Positive operators on three qubits: is AB + BA ≥ 0?

X, Y, Z are Pauli matrices, and a string is a product of them. Show that A and B are nonnegative, and decide whether AB + BA ≥ 0, as it would be for numbers.
  (a) A = 6 + 4X₁X₃ + X₂X₃ − Z₃; B = 4 + 3Z₂ + Z₃
  (b) A = 9 − 4X₁X₃ − 4X₂X₃ − 3Z₃; B = 4 + 2Z₂ + 2Z₃
  (c) A = 7 − 3X₁X₃ − 2X₂X₃ − 2Z₃; B = 5 − 4Z₂ − Z₃
  (d) A = 6 + 4X₁X₃ − X₂X₃ − 3Z₃; B = 7 − 4Z₂ + 3Z₃

Bounds are rounded outwards (lower ones down, upper ones up).

(a) A sum Σ aP of mutually anticommuting strings squares to Σ a², so it is at least −√(Σ a²). Splitting the terms into such groups,
  4X₁X₃ − Z₃ ≥ −√(16 + 1) = −√17
  X₂X₃ ≥ −1
and A ≥ 5 − √17 ≥ 0.87. Likewise
  3Z₂ + Z₃ ≥ −4 (term by term)
and B ≥ 0. If A and B commuted, that would settle it. But AB − BA = −8iX₁Y₃ − 6iY₂X₃ − 2iX₂Y₃.

Anticommuting pairs drop out of the symmetric product: AB + BA = 46 + 24X₁Z₂X₃ + 32X₁X₃ + 8X₂X₃ − 6Z₂Z₃ + 4Z₃ + 36Z₂. The question is whether M = AB + BA = 46 + 2H is nonnegative, where H = 12X₁Z₂X₃ + 16X₁X₃ + 4X₂X₃ − 3Z₂Z₃ + 2Z₃ + 18Z₂.

Take the state (unnormalized, with Z = 1 on ↑):
  |↑↑↓⟩ − 2|↑↓↑⟩ − |↓↑↑⟩ + 5|↓↓↓⟩ on sites 1, 2 and 3, with ⟨Z₂⟩ = −27/31, ⟨Z₃⟩ = −21/31, ⟨X₁X₃⟩ = −22/31, ⟨X₂X₃⟩ = −14/31, ⟨Z₂Z₃⟩ = 21/31, ⟨X₁Z₂X₃⟩ = 18/31
This gives ⟨H⟩ = 12·(18/31) + 16·(−22/31) + 4·(−14/31) − 3·(21/31) + 2·(−21/31) + 18·(−27/31) = −783/31 ≤ −25.2580. Then ⟨M⟩ = 46 + 2·(−783/31) = −140/31 ≤ −4.5161, so the inequality is false. M's least eigenvalue (uncertified) is about −4.627.

(b) Grouping the terms,
  −4X₂X₃ − 3Z₃ ≥ −√(16 + 9) = −5
  −4X₁X₃ ≥ −4
and A ≥ 0. Likewise
  2Z₂ + 2Z₃ ≥ −4 (term by term)
and B ≥ 0. But AB − BA = 16iX₁Y₃ + 16iY₂X₃ + 16iX₂Y₃.

Now AB + BA = 60 − 16X₁Z₂X₃ − 32X₁X₃ − 32X₂X₃ − 12Z₂Z₃ + 12Z₃ + 36Z₂. The question is whether M = AB + BA = 60 + 4H is nonnegative, where H = −4X₁Z₂X₃ − 8X₁X₃ − 8X₂X₃ − 3Z₂Z₃ + 3Z₃ + 9Z₂.

Take the state:
  3|↑↑↑⟩ + 7|↑↓↓⟩ + 2|↓↑↓⟩ + 3|↓↓↑⟩ on sites 1, 2 and 3, with ⟨Z₂⟩ = −45/71, ⟨Z₃⟩ = −35/71, ⟨X₁X₃⟩ = ⟨X₂X₃⟩ = 54/71, ⟨Z₂Z₃⟩ = 45/71, ⟨X₁Z₂X₃⟩ = −30/71
This gives ⟨H⟩ = −4·(−30/71) − 8·(54/71) − 8·(54/71) − 3·(45/71) + 3·(−35/71) + 9·(−45/71) = −1389/71 ≤ −19.5633. Then ⟨M⟩ = 60 + 4·(−1389/71) = −1296/71 ≤ −18.2535, so the inequality is false. M's least eigenvalue is about −18.454.

(c) Grouping the terms,
  −3X₁X₃ − 2Z₃ ≥ −√(9 + 4) = −√13
  −2X₂X₃ ≥ −2
and A ≥ 5 − √13 ≥ 1.39. Likewise
  −4Z₂ − Z₃ ≥ −5 (term by term)
and B ≥ 0. But AB − BA = −6iX₁Y₃ − 16iY₂X₃ − 4iX₂Y₃.

Now AB + BA = 74 + 24X₁Z₂X₃ − 30X₁X₃ − 20X₂X₃ + 16Z₂Z₃ − 34Z₃ − 56Z₂. The question is whether M = AB + BA = 74 + 2H is nonnegative, where H = 12X₁Z₂X₃ − 15X₁X₃ − 10X₂X₃ + 8Z₂Z₃ − 17Z₃ − 28Z₂.

Take the state:
  6|↑↑↑⟩ + |↑↓↓⟩ + |↓↑↑⟩ + |↓↑↓⟩ + |↓↓↑⟩ on sites 1, 2 and 3, with ⟨Z₂⟩ = ⟨Z₃⟩ = ⟨Z₂Z₃⟩ = 9/10, ⟨X₁X₃⟩ = ⟨X₂X₃⟩ = 7/20, ⟨X₁Z₂X₃⟩ = 1/4
This gives ⟨H⟩ = 12·(1/4) − 15·(7/20) − 10·(7/20) + 8·(9/10) − 17·(9/10) − 28·(9/10) = −39.05. Then ⟨M⟩ = 74 + 2·(−39.05) = −4.1, so the inequality is false. M's least eigenvalue is about −4.389.

(d) Grouping the terms,
  4X₁X₃ − 3Z₃ ≥ −√(16 + 9) = −5
  −X₂X₃ ≥ −1
and A ≥ 0. Likewise
  −4Z₂ + 3Z₃ ≥ −7 (term by term)
and B ≥ 0. But AB − BA = −24iX₁Y₃ − 8iY₂X₃ + 6iX₂Y₃.

Now AB + BA = 66 − 32X₁Z₂X₃ + 56X₁X₃ − 14X₂X₃ + 24Z₂Z₃ − 6Z₃ − 48Z₂. The question is whether M = AB + BA = 66 + 2H is nonnegative, where H = −16X₁Z₂X₃ + 28X₁X₃ − 7X₂X₃ + 12Z₂Z₃ − 3Z₃ − 24Z₂.

Take the state:
  4|↑↑↓⟩ + |↑↓↑⟩ − 2|↓↑↑⟩ − |↓↓↓⟩ on sites 1, 2 and 3, with ⟨Z₂⟩ = 9/11, ⟨Z₃⟩ = ⟨Z₂Z₃⟩ = −6/11, ⟨X₁X₃⟩ = −9/11, ⟨X₂X₃⟩ = 6/11, ⟨X₁Z₂X₃⟩ = −7/11
This gives ⟨H⟩ = −16·(−7/11) + 28·(−9/11) − 7·(6/11) + 12·(−6/11) − 3·(−6/11) − 24·(9/11) = −452/11 ≤ −41.0909. Then ⟨M⟩ = 66 + 2·(−452/11) = −178/11 ≤ −16.1818, so the inequality is false. M's least eigenvalue is about −17.049.